7 repelling beads joined by 11 springs

Classical beads a to g move in three dimensions. Each of the springs ab, ad, bc, be, bg, cd, cf, cg, de, ef, fg has the energy r²/2, and each of the 21 pairs of beads adds 1/r, r being their distance. Springs can cross. Enclose the lowest energy E₀.

Bounds are rounded outwards (lower ones down, upper ones up), the best c down, and energies in other dimensions up. Gaps come from the printed bounds.

For any w > 0, 1/r ≥ m(w) − wr²/2 with m = (3/2)w^(1/3), and equality at w = 1/r³. Giving each pair a weight w leaves Σ m(w) plus a quadratic form in the positions, with the matrix Ω = L − L(w), where L is the springs' graph Laplacian and L(w) that of the weights. So Ω ⪰ 0 proves E₀ ≥ Σ m(w).

Equal weights. The degrees are 2, 4, 4, 3, 3, 3, 3, and det(λ − L) = λ(λ⁶ − 22λ⁵ + 195λ⁴ − 890λ³ + 2200λ² − 2780λ + 1393). Its lowest nonzero root, 1.5119, must cover the eigenvalue 7w of L(w), so w = 0.2159 (rounded down) and E₀ ≥ 18.89.

Paths. There are 11, 9, 1 pairs at graph distances D = 1, 2, 3. Try w = c/D³. By Cauchy–Schwarz a pair's r² is at most D times the sum of r² along a shortest path, so it loads each spring there by c/D², shared equally among such paths. The eight heaviest loads, divided by c, are
cd: 1 + (8/3)/4 + (1/5)/9 = 1.6889
ab: 1 + (7/3)/4 + (3/5)/9 = 1.65
be: 1 + 2/4 + (1/5)/9 = 1.5222
bg: 1 + (11/6)/4 + (1/5)/9 = 1.4806
ef: 1 + (5/3)/4 + (2/5)/9 = 1.4611
de: 1 + (5/3)/4 + (1/5)/9 = 1.4389
bc: 1 + (3/2)/4 + (1/5)/9 = 1.3972
ad: 1 + (4/3)/4 + (2/5)/9 = 1.3778
Loads up to 1 keep Ω ⪰ 0, so c ≈ 0.5921. The unrounded c gives m ≈ 1.2596, 0.6298, 0.4199 and E₀ ≥ 19.94. Testing Ω directly allows c = 0.7235, for 21.32.

Free weights. E is convex in the Gram matrix of the beads, so its minimum in 6 dimensions is easy to find, and its unrounded distances give the best w, here rounded down.
pairs | D | r | w | m
ab | 1 | 1.252 | 0.509 | 1.1977
ad | 1 | 1.153 | 0.652 | 1.3007
bc | 1 | 1.080 | 0.793 | 1.3884
be | 1 | 1.232 | 0.534 | 1.2169
bg | 1 | 1.197 | 0.583 | 1.2531
cd | 1 | 1.282 | 0.474 | 1.1695
cf | 1 | 1.111 | 0.729 | 1.3500
cg | 1 | 1.047 | 0.87 | 1.4320
de | 1 | 1.175 | 0.616 | 1.2763
ef | 1 | 1.209 | 0.566 | 1.2408
fg | 1 | 1.092 | 0.768 | 1.3737
ac | 2 | 1.862 | 0.154 | 0.8040
ae | 2 | 1.824 | 0.164 | 0.8211
ag | 2 | 2.393 | 0.0729 | 0.6266
bd | 2 | 1.350 | 0.406 | 1.1107
bf | 2 | 1.590 | 0.248 | 0.9424
ce | 2 | 1.342 | 0.413 | 1.1171
df | 2 | 1.945 | 0.135 | 0.7695
dg | 2 | 2.155 | 0.0998 | 0.6958
eg | 2 | 1.743 | 0.188 | 0.8593
af | 3 | 2.626 | 0.0552 | 0.5711
Ω has the diagonal 0.393, 0.927, 0.567, 0.617, 0.519, 0.499, 0.418, and exact elimination finds only the positive pivots 0.393, 0.313, 0.506, 0.004, 0.007, 0.006. So E₀ ≥ 22.516. Weights of 14 digits (<0.01 s) give 22.529622, and with the best of 150 descents in 3D,
22.529622 ≤ E₀ ≤ 22.529623.

Relative to the upper bound, the gap is 16% with equal weights, 11% with paths, 5.4% with the best c and under 0.0001% with free weights. The relaxed optimum spans 3 dimensions (numerically), with Σx² = 4.90, 1.77, 0.767 along its principal axes. The best energies found in 1D (26.6779) and in 2D (22.9231) obey the same bound.